Certified correlations of the spin-½ Heisenberg two-sublattice chain with a staggered field along z

Each cell n ∈ ℤ has spins aₙ and bₙ of length ½ (ħ = 1), and

H = Σₙ [aₙ·bₙ + bₙ·aₙ₊₁ + 0.25 aᶻₙ − 0.25 bᶻₙ].

Bound the mean of O = aˣₙbˣₙ + aʸₙbʸₙ, averaged over n, in every ground state, and then other correlations.

Bounds, including those on probabilities, are rounded outwards (lower ones down, upper ones up). Widths and probabilities come from the printed bounds.

The spectrum of O runs from −0.5 to 0.5. A matrix-product state of bond dimension χ = 32 has energy at most U = −1.0283 per cell. A ground state of H is a trial state for H + tΣₙO, so if that operator's energy is at least L(t), then t⟨O⟩ ≥ L(t) − U.

For t = 0.25, that operator is the sum of the translates of

K = 0.3 a₁·b₁ + 0.7 a₂·b₂ + 0.7 b₁·a₂ + 0.3 b₂·a₃ − 0.1 aᶻ₁ + 0.45 aᶻ₂ − 0.1 aᶻ₃ − 0.1 bᶻ₁ − 0.15 bᶻ₂ + 0.25 (aˣ₂bˣ₂ + aʸ₂bʸ₂).

The lowest sectors of K begin at −1.111 for total Sᶻ = −½, −1.102 for ½ and −0.970 for 3/2. So ⟨O⟩ ≥ (−1.111 + 1.0283)/0.25 ≥ −0.331.

For t = −0.25, take

K = 0.4 a₁·b₁ + 0.6 a₂·b₂ + 0.78 b₁·a₂ + 0.22 b₂·a₃ − 0.14 aᶻ₁ + 0.49 aᶻ₂ − 0.1 aᶻ₃ − 0.12 bᶻ₁ − 0.13 bᶻ₂ − 0.22 (aˣ₁bˣ₁ + aʸ₁bʸ₁) − 0.03 (aˣ₂bˣ₂ + aʸ₂bʸ₂).

The lowest sectors of K begin at −0.9834 for total Sᶻ = −½, −0.978 for ½ and −0.914 for 3/2. So ⟨O⟩ ≤ (−0.984 + 1.0283)/(−0.25) ≤ −0.177.

Averaged over translations, any state's density matrix on the consecutive sites a₁, b₁, a₂, b₂, a₃, b₃, a₄, b₄ (written a₁…b₄) has equal marginals on its first and last six spins. Minimizing the energy over all such matrices, at round values of t picked with hindsight from the optimization below, gives:

t | L(t) | ⟨O⟩
−0.2 | −0.9870 | ≤ −0.206
−0.1 | −1.0072 | ≤ −0.211
−0.05 | −1.0183 | ≤ −0.200
0.05 | −1.0425 | ≥ −0.284
0.1 | −1.0555 | ≥ −0.272
0.2 | −1.0834 | ≥ −0.276

With t optimized for each side (in places only coarsely), and shown rounded, the interval closes as follows. Each row rests on separate certificates, which are not printed. Widths are fractions of the operator's spectral range.

best cluster tried of each length, by L(0) | L(0) | best t found (lower, upper) | ⟨O⟩ | width | time
a₁b₁a₂ | −1.145 | 1.473, −0.816 | −0.423 to −0.118 | 31% | 0.03 s
a₁…b₂ | −1.075 | 0.91, −0.575 | −0.409 to −0.136 | 27% | 0.05 s
a₁…a₃ | −1.0379 | 0.2855, −0.256 | −0.314 to −0.186 | 13% | 0.09 s
a₁…b₃ | −1.0363 | 0.264, −0.245 | −0.313 to −0.187 | 13% | 0.1 s
a₁…a₄ | −1.0301 | 0.1162, −0.114 | −0.271 to −0.211 | 6.0% | 0.3 s
a₁…b₄ | −1.0301 | 0.1162, −0.114 | −0.271 to −0.211 | 6.0% | 2 s

Without any U, a₁…b₄ allows −0.5 to 0.5; with U = −0.74999 (χ = 1), −0.5 to 0.128; with U = −1.0228 (χ = 2), −0.302 to −0.179.

The same method bounds other means. The last two columns, from the density matrix that gives L(0) and from the trial state, are uncertified.

operator | spectral range | proved on a₁…b₄ | width | at L(0) | trial state
aₙ·bₙ | 1 | −0.467 to −0.389 | 7.8% | −0.428 | −0.425
aᶻₙ | 1 | −0.373 to −0.319 | 5.4% | −0.348 | −0.355
bᶻₙ | 1 | 0.319 to 0.373 | 5.4% | 0.348 | 0.355
aᶻₙbᶻₙ | 0.5 | −0.201 to −0.171 | 6.0% | −0.187 | −0.188
aˣₙbˣₙ + aʸₙbʸₙ | 1 | −0.271 to −0.211 | 6.0% | −0.241 | −0.237
aᶻₙaᶻₙ₊₁ | 0.5 | 0.112 to 0.145 | 6.6% | 0.128 | 0.131
aˣₙaˣₙ₊₁ + aʸₙaʸₙ₊₁ | 1 | 0.060 to 0.090 | 3.0% | 0.074 | 0.069
aᶻₙbᶻₙ₊₁ | 0.5 | −0.145 to −0.111 | 6.8% | −0.129 | −0.130
aˣₙbˣₙ₊₁ + aʸₙbʸₙ₊₁ | 1 | −0.078 to −0.025 | 5.3% | −0.052 | −0.040

These averages over n have consequences. The spins aₙ and bₙ are entangled for at least some n, as −0.389 < −0.25, the limit for separable states, and form a singlet with mean probability 63.9 to 71.7%.